Ground-state conditions on ⟨Z⟩ for the spin-1/2 XY model in a field on the checkerboard lattice, J = (1, −0.3), h = 1.2

Spins 1/2 with Pauli matrices X, Y, Z sit on the infinite checkerboard lattice (a square lattice with both diagonals in every other square). Its 2D cell has two sites (A1, A2), and A2(1,0) is A2 shifted by (1,0) cells. Each cell's six bonds form two symmetry classes:
class 1, J₁ = 1: A1–A2, A1–A2(1,0), A1–A2(0,1), A1–A2(1,1) (making a connected net)
class 2, J₂ = −0.3: A1–A1(0,1), A2–A2(1,0) (making chains)
H = Σ J (XᵢXⱼ + YᵢYⱼ) − h Σ Zᵢ counts each bond once, with h = 1.2. Bound m, the mean of ⟨Z⟩ over the sites, from both sides, for every periodic state that has the least energy per site, e.

Bounds and ranges are rounded outwards (lower ends down, upper ends up), and a tiny safety margin can shift even round values. Widths and percentages come from the printed numbers.

Let t₁, t₂ be the means of ⟨XX + YY⟩ over each class and m that of ⟨Z⟩ over the sites. Then e = 2t₁ − 0.3 t₂ − 1.2 m. Averaged over spin rotations about z, a bond has ⟨XX⟩ = ⟨YY⟩ = t/2. A ground state is stationary, ⟨[H, O]⟩ = 0 for any local O. It is also stable, ⟨P†[H, P]⟩ ≥ 0, as no local operator P can lower its energy (Bratteli–Kishimoto–Robinson). Both conditions are linear in the state, so they survive averaging over symmetries.

Call A1 site 0 and its neighbours A2, A2(1,0), A2(0,1), A2(1,1), A1(0,1), A1(0,−1) sites 1 to 6. Then
  [H, X₀]/2i = −1.2 Y₀ − Z₀Y₁ − Z₀Y₂ − Z₀Y₃ − Z₀Y₄ + 0.3 Z₀Y₅ + 0.3 Z₀Y₆
  [H, Y₀]/2i = 1.2 X₀ + Z₀X₁ + Z₀X₂ + Z₀X₃ + Z₀X₄ − 0.3 Z₀X₅ − 0.3 Z₀X₆
For P = aX₀ + ibY₀, stability reads a²(1.2 m − 2t₁ + 0.3 t₂) + 2ab(−1.2) + b²(1.2 m − 2t₁ + 0.3 t₂) ≥ 0 for all real a and b. In particular a = ±b gives 2.4 m − 4t₁ + 0.6 t₂ − 2.4 ≥ 0 and 2.4 m − 4t₁ + 0.6 t₂ + 2.4 ≥ 0.

Any state bounds e from above. These repeat a unit along the given cell vectors, perhaps with commuting or disjoint gates on top, so that interval arithmetic can evaluate them on the infinite lattice.
optimized unit | repeated by | e ≤
two unentangled spins | (1,0) (0,1) | −2.4565
two spins with 6 commuting gates exp(−iθSᶻSᶻ), one a bond, in local axes | (1,0) (0,1) | −2.5948
one 16-site cluster | (2,2) (2,−2) | −2.5690
one 16-site cluster joined by three 4-site gates | (2,−2) (1,3) | −2.6091

The matrix ⟨P†Q⟩ over any list of operators is positive semidefinite in every state. A ground state averaged over symmetries keeps its energy, so entries can be equated under translations and 8 point operations, and many vanish or coincide by spin symmetries and time reversal. Optimizing over the remaining entries, or moments, is a semidefinite program, whose dual certificate is verified in interval arithmetic. The list is centred on A1, with 1 included, and reach is the sum of an operator's sites' distances from the centre, in bonds. This positivity uses X, Y, Z to reach 2 (69); H's own bond strings to reach 2 (24); other Pauli strings on bonds to reach 2 (84); products of spins two steps apart to reach 2 (225). Stability uses X, Y, Z to reach 2 (69); bond strings to reach 1 (54). The equations come from those short products O of two listed operators whose commutator needs no new moment. Each row minimizes and maximizes m, and also e where no trial energy is assumed.
row | constraints | moments | equations | m | width, of the possible 2 | e | seconds for m
1 | positivity, and e at most the unentangled state's | 794 | 0 | −0.068 to 0.515 | 29% | ≥ −2.6814 | 2
2 | positivity, and e at most the best trial state's | 794 | 0 | 0.057 to 0.386 | 16% | ≥ −2.6814 | 2
3 | positivity and stationarity, with no trial state | 794 | 8 | −1.000 to 1.000 | 100% | −2.6812 to 2.1432 | 1
4 | row 3, and stability for P on one site | 794 | 8 | −0.520 to 1.000 | 76% | −2.6812 to −1.1999 | 2
5 | row 3, and stability for sums of one-site operators | 860 | 11 | −0.212 to 0.680 | 45% | −2.6812 to −1.1999 | 2
6 | row 5, with bond strings in those sums | 1100 | 54 | −0.033 to 0.650 | 34% | −2.6808 to −1.2141 | 3
7 | row 6 without stationarity | 1100 | 0 | −0.033 to 0.652 | 34% | −2.6814 to −1.2141 | 3
8 | row 6, and e at most the best trial state's | 1100 | 54 | 0.099 to 0.341 | 12% | ≥ −2.6808 | 6
9 | row 8 with longer lists | 3289 | 120 | 0.151 to 0.304 | 7.7% | ≥ −2.6552 | 74

Row 9 takes X, Y, Z to reach 4 (237); H's own bond strings to reach 4 (104); other Pauli strings on bonds to reach 3 (210) for positivity and X, Y, Z to reach 3 (141) for stability. The trial energy alone (row 2) leaves a window of 0.329, stability and stationarity alone (row 6) leave 0.683, and together (row 8) they leave 0.242. With no wavefunction at all, the conditions prove e ≤ −1.2141, which is weaker than even the unentangled state.

The rows' certificates aren't printed. Row 9 gives the best lower bound on e, and a trial state the best upper one. So −2.6552 ≤ e ≤ −2.6091, which is 0.1526 to 0.1987 below the unentangled state's −2.4565. Diagonalizing 16 sites with periods (2,2) (2,−2) gives an uncertified −2.6825, which the lower bound rules out for the infinite lattice.
The result is 0.151 ≤ m ≤ 0.304, from row 9. The unentangled state has 0.261, and the best trial state has 0.229. Row 8 also bounds other symmetry-averaged means:
mean | proved range
t₁ | −1.109 to −0.964
t₂ | 0.812 to 1.071
XX on A1–A1(1,0) (2 steps apart) | 0.359 to 0.532
XX on A1–A1(1,1) (2 steps apart) | 0.340 to 0.513
XX on A1–A1(2,0) (3 steps apart) | 0.165 to 0.597
XX on A1–A2(−1,−1) (3 steps apart) | −0.574 to −0.178

At other fields, row 6 needs no trial state to give:
h | m | e | width of e's range, relative to its lower end
0.45 | −0.241 to 0.488 | −2.5678 to −0.6695 | 74%
0.7 | −0.171 to 0.545 | −2.5939 to −0.8011 | 69%
0.95 | −0.102 to 0.599 | −2.6316 to −0.9842 | 63%
1.45 | 0.038 to 0.694 | −2.7416 to −1.4544 | 47%
1.7 | 0.111 to 0.727 | −2.8143 to −1.7000 | 40%
2.2 | 0.251 to 0.787 | −2.9961 to −2.2002 | 27%